How much frustration a ferromagnet on the triangle-decorated Shastry–Sutherland lattice survives, J = (−1, −1, −0.25, J₄, −1)

Spins 1/2 sit on the infinite Shastry–Sutherland lattice with an extra site joined to both ends of every bond. Its 2D cell has 14 sites (A1 to A4, B1 to B8, C1, C2), and A2(0,1) is A2 shifted by (0,1) cells. Each cell's 30 bonds form five symmetry classes:
class 1, J₁ = −1: A1–A2, A1–A2(0,1), A1–A3, A1–A3(−1,0), A2–A4, A2–A4(−1,0), A3–A4, A3–A4(0,1) (original bonds, making a connected net)
class 2, J₂ = −1: A1–B2, A1–B3, A2–B1, A2–B5, A3–B7, A3–B8, A4–B4(1,0), A4–B6 (making three-site paths)
class 3, J₃ = −0.25: A1–B5, A1–B8, A2–B3(0,−1), A2–B4, A3–B2(1,0), A3–B6(0,1), A4–B1, A4–B7 (making three-site paths)
class 4, J₄ > 0: A1–A4(−1,1), A2–A3 (original bonds, making dimers)
class 5, J₅ = −1: A1–C2, A2–C1, A3–C1, A4–C2(1,−1) (making three-site paths)
H = Σ J Sᵢ·Sⱼ counts each bond once, with ħ = 1. Bound J₄*, the largest J₄ at which the fully polarized state is a ground state.

Bounds are rounded outwards (lower ones down, upper ones up), and a tiny safety margin can shift even round values. Gaps come from the printed bounds.

Let p₁, p₂, p₃, p₄, p₅ average the singlet projector Π = 1/4 − S·S by class. A cell's energy exceeds the polarized state's by 8p₁ + 8p₂ + 2p₃ − 2J₄p₄ + 4p₅. Three spins obey aΠ₁₂ + bΠ₂₃ ≥ Π₁₃/(1/a + 1/b) for a, b > 0, like conductances in series. The path A1–A3(−1,0)–A4(−1,1) spans a class-4 bond. Sharing each ferromagnetic coupling among that path's symmetry copies gives 2 to each of its two class-1 bonds. So J₄* ≥ 1/(2 × 1/2) = 1.

To test magnons of long wavelength, tilt the spins by small angles proportional to u = 0, −5, 5, 0, −4, −1, −1, −9, −4, 1, 4, 4, 0, −5 on A1, A2, A3, A4, B1, B2, B3, B4, B5, B6, B7, B8, C1, C2, growing by 10 and 0 per cell along the axes. A bond's Π is then proportional to (Δu)², and by class Σ(Δu)² is 8 × 5² = 200, 8 × 1² = 8, 8 × 4² = 128, 2 × 10² = 200 and 4 × 5² = 100. So J₄* ≤ (200 + 8 + 0.25 × 128 + 100)/200 = 17/10 = 1.7.

A search for compact bound states of two, three or four magnons found none that beats one magnon.

Spread the coefficients of 8p₁ + 8p₂ + 2p₃ − 2J₄p₄ + 4p₅ over a cluster to make an operator W, perhaps with added terms whose weights cancel over equivalent places. If W ≥ 0, then summing its symmetry copies shows that no state lies below the polarized one, so J₄* ≥ J₄. Here is one of 12 clusters tried with tuned weights, the best trade-off of bound and simplicity in its size range:
I, a triangle with four of its 20 neighbours: A1, A2, A3, C1, A4, B5, B8
The table has the best J₄ at which a search by Newton's method certified each, to 0.001, with the number of free weights in brackets.
cluster | sites | equal weights | tuned weights | added pair terms | added four-site terms | gap relative to 1.700 | seconds
I | 7 | 1.699 | 1.699 (1) | 1.699 (2) | 1.699 (5) | 0.059% | <0.1

At J₄ = 1.69, number the sites of I from 1 to 7 and share out these weights evenly:
Π, class 1, total 8: 4 over 1–2, 1–3; 4 over 2–5, 3–5
Π, class 2, total 8: 8 over 2–6, 3–7
Π, class 3, total 2: 2 over 1–6, 1–7
Π, class 4, total −3.38: −3.38 over 2–3
Π, class 5, total 4: 4 over 2–4, 3–4
Interval Cholesky factorization proves W ≥ 0.012 outside the polarized multiplet, where it vanishes, so J₄* ≥ 1.69. The table's 1.699 comes from a separate certificate at that J₄, with equal weights.

The best lower bound is the table's entry for I with equal weights, whose certificate isn't printed. So 1.699 ≤ J₄* ≤ 1.700. The two sides are only 0.001 apart.